Particular solutions in a notched heptagon

The vertices are A(2, 0), B(6, 0), C(7, 4), D(9, 5), E(8, 7), F(2, 6) and G(0, 1), anticlockwise. Enclose the lowest eigenvalues of the continuum −∇² with hard walls.

Bounds are rounded outwards (lower ones down, upper ones up), and the relative error ε is rounded up.

In polar coordinates about a corner, with θ = 0 on the next side and continuous across the polygon, write [ν] = J_ν(0.736r) sin νθ. If ν is a multiple of 180°/angle, this vanishes on both adjacent sides. The sum u of the terms below solves −∇²u = 0.736²u exactly, and is fitted to be small on the walls. Every fit starts from an accurate finite-element estimate of the level.

corner | angle | terms | r, θ at (4, 3) | value there
A | 153.43° | 1.19[1.173] + 1.56[2.346] − 1.42[3.519] | 3.606, 56.3° | 1.059
B | 104.04° | −0.71[1.730] − 1.91[3.460] | 3.606, 47.7° | −0.434
C | 229.40° | 0.81[0.785] − 1.06[1.569] + 0.8[2.354] + 1.58[3.139] − 0.43[3.923] | 3.162, 171.9° | 1.032
D | 90° | 4.05[2] | 5.385, 85.2° | 0.250
E | 107.10° | 0.49[1.681] − 1.73[3.361] | 5.657, 35.5° | −0.519
F | 121.26° | 1.13[1.484] + 1.01[2.969] | 3.606, 55.5° | 0.649
G | 94.76° | −1.69[1.899] + 3.28[3.799] | 4.472, 53.1° | −1.039

side | u at its midpoint, corner by corner | proved bound on its size along the side
AB | −0.20073 + 0.05628 − 0.21773 + 0.29632 + 0.06584 = −0.00002 | 0.016
BC | 0.2597 − 1.4338 + 0.5082 − 0.1881 + 0.8506 = −0.0034 | 0.019
CD | −0.6448 + 0.4273 + 0.2529 − 0.4160 + 0.3788 = −0.0018 | 0.0063
DE | −0.6737 + 0.3946 + 0.1430 − 0.2172 + 0.3561 = 0.0028 | 0.0065
EF | 0.1189 − 0.7707 − 0.2163 + 1.9604 − 1.1017 = −0.0094 | 0.011
FG | −0.1444 + 0.6074 + 0.5326 − 0.5157 − 0.4862 = −0.0063 | 0.013
GA | 0.1693 − 0.5748 + 0.1235 − 0.0046 + 0.2916 = 0.0050 | 0.0052

On the disc of radius 2.65 about (4, 3), the angular mean of u is 0.998 J₀(0.736r), whose square integrates to 0.998²π×2.65²(J₀² + J₁²), with J₀ = 0.253 and J₁ = 0.579 at the rim. So ‖u‖ ≥ 2.96. Then ε = (wall maximum)√area/‖u‖ ≤ 0.019√40/2.96 ≤ 0.041, and Moler–Payne puts a level between 0.736²/(1 ± ε), in [0.520, 0.565]. It is λ₁, since finite elements prove λ₂ ≥ 1.13. Longer sums, with the wavenumber refitted, give:

terms | relative error ε | lower | upper | time
24 | 0.0071 | 0.5380 | 0.5458 | 0.2 s
32 | 0.00033 | 0.54170 | 0.54207 | 0.2 s
40 | 4.5×10⁻⁵ | 0.541862 | 0.541912 | 0.3 s
48 | 5.0×10⁻⁶ | 0.5418846 | 0.5418901 | 0.4 s

With one corner left out and all 40 terms placed at the others, ε is 0.12 without C (ν = 0.785), 0.016 without A (ν = 1.173), 0.016 without F (ν = 1.484), 0.0037 without B (ν = 1.730), 0.0015 without E (ν = 1.681), 0.00073 without G (ν = 1.899) and 0.00014 without D (ν = 2).

Higher levels are enclosed in the same way, and numbered by finite-element bounds on their neighbours.

level | the one before ≤ | the next ≥ | ε, 48 terms | enclosure
2 | 0.542 | 1.51 | 2.3×10⁻⁵ | 1.151346 to 1.151400
3 | 1.16 | 1.79 | 3.5×10⁻⁵ | 1.53148 to 1.53159
4 | 1.54 | 2.50 | 0.00014 | 1.82147 to 1.82199